Relaxation rate of a birth–death process with mate-limited reproduction

A count n = 0, 1, 2, … rises by one at rate b(n) = 1 + 3n²/(n + 4) (inflow + mate-limited reproduction) and falls by one at rate d(n) = 0.05n(n − 1)(n − 2) + 0.2n(n + 6) (three-body loss + recombination with an excess partner). Bound the generator's gap Δ, with no cut-off on n.

Bounds are rounded outwards (lower ones down, upper ones up). Percentages come from the printed bounds.

For any observable f, the differences f(n+1) − f(n) decay under a tridiagonal matrix whose row n is −d(n), a(n) = b(n) + d(n+1), −b(n+1). Constants drop out, so its lowest level is Δ. A positive trial vector with successive ratios v(n) gives Chen's Barta-type bound Δ ≥ inf κ(n), κ = a(n) − d(n)/v(n−1) − b(n+1)v(n).
With v = 1, κ = (3n⁴ + 32n³ + 73n² − 188n + 320)/[20(n + 4)(n + 5)], and runs 0.8, 0.4, 9/14, 19/14, 37/15, 59/15, …. Its least value is at n = 1, so Δ ≥ 2/5.

From π(n+1)/π(n) = b(n)/d(n+1), the equilibrium π runs 0.409, 0.292, 0.146, 0.077, 0.041, 0.020, 0.0093, 0.0038, …, with median 1. Hardy's inequality gives Δ ≥ 1/(4B), where B is the largest product of a tail's probability and the resistance Σ1/(πb) between it and the median. From the unrounded π, the largest on each side are 1/b(0) = 1 for n = 0 and 0.153 × 4.42 for n ≥ 3. So Δ ≥ 1/(4 × 1) ≥ 0.250.

To force κ ≥ x, take p(n) = b(n+1)v(n) from the pivots p(n) = a(n) − x − b(n)d(n)/p(n−1):
n | b | d | a | p at x = 1, rounded down | at 1.01, up
0 | 1 | 0 | 2.4 | 1.4 | 1.39
1 | 1.6 | 1.4 | 4.8 | 2.2 | 2.18
2 | 3 | 3.2 | 8.7 | 3.33 | 3.29
3 | 34/7 | 5.7 | 492/35 | 4.74 | 4.64
4 | 7 | 9.2 | 21 | 6.41 | 6.12
5 | 28/3 | 14 | 446/15 | 8.34 | 7.38
6 | 11.8 | 20.4 | 40.5 | 10.6 | 6.88
7 | 158/11 | 28.7 | 2946/55 | 13.6 | −7.36
8 | 17 | 39.2 | 69.2 | 19.2 | –
9 | 256/13 | 52.2 | 1140/13 | 33.1 | –
10 | 157/7 | 68 | 7653/70 | – | –
As p(9) ≥ b(10), continue with v = 1. Then κ(10 + j) − 1 ≥ (3j⁴ + 152j³ + 2813j² + 22292j + 63540)/[20(j + 14)(j + 15)] ≥ 0, so Δ ≥ 1. The pivot −7.36 shows that a finite block has a level at or below 1.01, so Δ ≤ 1.01.

The same two tests, with x optimized:
pivots kept | tail v | Δ ≥ | Δ ≤ | width over the best upper bound | seconds
2 | 1 | 0.573 | 1.69 | 111% | 0.1
4 | 1 | 0.748 | 1.18 | 43% | 0.1
6 | 1 | 0.964 | 1.038 | 7.4% | 0.1
7 | 1 | 0.991 | 1.016 | 2.5% | 0.1
9 | 1 | 1.00148 | 1.0035 | 0.20% | 0.09
11 | 1 | 1.00216 | 1.00228 | 0.012% | 0.1
13 | 1 | 1.00219 | 1.00220 | <0.001% | 0.1

So 1.00219 ≤ Δ ≤ 1.00220, a width of under 0.001% of the upper bound. Hardy reaches 25% of that bound, and v = 1 reaches 40%. The test function n has ⟨b⟩/Var n ≈ 2.36/2.00, about 1.18 times that bound (uncertified).